Charge transfer with four strictly correlated electrons on 7 sites of a face-centred cubic lattice

A finite lattice model has four electrons, at most one per site. With coordinates in units of 1/√2, the sites are A (3,3,0), B (2,3,1), C (1,3,2), D (2,3,3), E (0,2,4), F (1,0,5), G (0,1,5). The Coulomb pair energy 120/r is rounded to w = 120, 85, 69, 60, 54, 49, 45, 40, 35, 33, 28 at squared distances r² = 1, 2, 3, 4, 5, 6, 7, 9, 12, 13, 19. For 0 ≤ x ≤ 0.8 the mean occupations are ρ = A 0.2 + x, B 1 − x, C 0.5, D 0.4, E 0.7, F 0.4, G 0.8. A plan is a mixture of configurations (lists of occupied sites) with these means, and V(x) is the least mean repulsion of any plan.

The pair energies are
    B   C   D  E  F   G
A 120  60  54 33 28  28
B     120  85 45 33  35
C         120 69 40  45
D             69 45  49
E                69 120
F                   120

Lower bounds. For a potential u on the sites, let c be the least of repulsion minus summed u over the 35 configurations. Averaging over a plan gives V(x) ≥ c + Σ u_i ρ_i(x), a line of slope u_A − u_B. Each u below is optimal at the stated x, and a configuration that attains c is in brackets.
1. At x = 0, u = (9, 88, 62, 31, 41, 0, 58) has c = 371 − 186 = 185 (ABDG) and Σuρ = 208.3 − 79x, so V ≥ 393.3 − 79x.
2. At x = 0.8, u = (4, 52, 26, 24, 34, 0, 56) has c = 371 − 136 = 235 (ABDG) and Σuρ = 144 − 48x, so V ≥ 379 − 48x.
3. Lines 1 and 2 cross at x ≈ 0.46, where u = (4, 77, 51, 25, 35, 0, 56) has c = 371 − 162 = 209 (ABDG) and Σuρ = 182.6 − 73x, so V ≥ 391.6 − 73x.
4. Lines 1 and 3 cross at x ≈ 0.28, where u = (8, 86, 60, 30, 40, 0, 57) has c = 371 − 181 = 190 (ABDG) and Σuρ = 203.2 − 78x, so V ≥ 393.2 − 78x.
5. Lines 2 and 3 cross at x ≈ 0.50, where u = (4, 53, 27, 25, 35, 0, 56) has c = 371 − 138 = 233 (ABDG) and Σuρ = 146.6 − 49x, so V ≥ 379.6 − 49x.
6. Lines 3 and 4 cross at x = 0.32, where u = (4, 78, 52, 26, 36, 0, 57) has c = 371 − 165 = 206 (ABDG) and Σuρ = 186 − 74x, so V ≥ 392 − 74x.

Upper bounds. At both ends, and wherever the highest line changes, a plan attains it:
x = 0: 0.3 BDEG + 0.2 BCEF + 0.2 BCFG + 0.1 ABDG + 0.1 ABEG + 0.1 BCEG costs 0.3·403 + 0.2·376 + 0.2·393 + 0.1·371 + 0.1·381 + 0.1·434 = 393.3.
Lines 1 and 4, x = 0.1: 0.3 BDEG + 0.2 BCEF + 0.2 BCFG + 0.1 ABDG + 0.1 ABEG + 0.1 ACEG costs 0.3·403 + 0.2·376 + 0.2·393 + 0.1·371 + 0.1·381 + 0.1·355 = 385.4.
Lines 4 and 6, x = 1.2/4 = 0.3: 0.3 ACEG + 0.2 BCFG + 0.2 BDEF + 0.1 ABDG + 0.1 ABEG + 0.1 BDEG costs 0.3·355 + 0.2·393 + 0.2·346 + 0.1·371 + 0.1·381 + 0.1·403 = 369.8.
Lines 6 and 3, x = 0.4: 0.4 ACEG + 0.2 BDEF + 0.1 ABDG + 0.1 ABEG + 0.1 BCFG + 0.1 BDFG costs 0.4·355 + 0.2·346 + 0.1·371 + 0.1·381 + 0.1·393 + 0.1·367 = 362.4.
Lines 3 and 5, x = 12/24 = 0.5: 0.4 ACEG + 0.2 BDFG + 0.1 ABDG + 0.1 ABEG + 0.1 ACEF + 0.1 BDEF costs 0.4·355 + 0.2·367 + 0.1·371 + 0.1·381 + 0.1·299 + 0.1·346 = 355.1.
Lines 5 and 2, x = 0.6: 0.3 ACEG + 0.2 ACEF + 0.2 BDFG + 0.1 ABDG + 0.1 ABEG + 0.1 ADEG costs 0.3·355 + 0.2·299 + 0.2·367 + 0.1·371 + 0.1·381 + 0.1·353 = 350.2.
x = 0.8: 0.3 ADEG + 0.2 ACEF + 0.2 ACFG + 0.1 ABDG + 0.1 ABEG + 0.1 ACEG costs 0.3·353 + 0.2·299 + 0.2·321 + 0.1·371 + 0.1·381 + 0.1·355 = 340.6.
Mixing neighbouring plans attains it in between, so V is exact throughout. Its greatest sag below its end-to-end chord is 5.26, and relative to that the largest gap was 20% with 2 lines, 3.5% with 3, 1.8% with 4 and 1.5% with 5.

At a kink two potentials are optimal, so their difference stops a combination of counts n from fluctuating:
x | slope | in every optimal plan
0.1 | −79 → −78 | n(F) − n(BC) = −1
0.3 | −78 → −74 | n(FG) − n(BC) = 0
0.4 | −74 → −73 | n(AF) = 1
0.5 | −73 → −49 | n(BC) = 1
0.6 | −49 → −48 | n(AFG) = 2
For any bias b between −73 and −49, V(x) − bx is least at x = 0.5.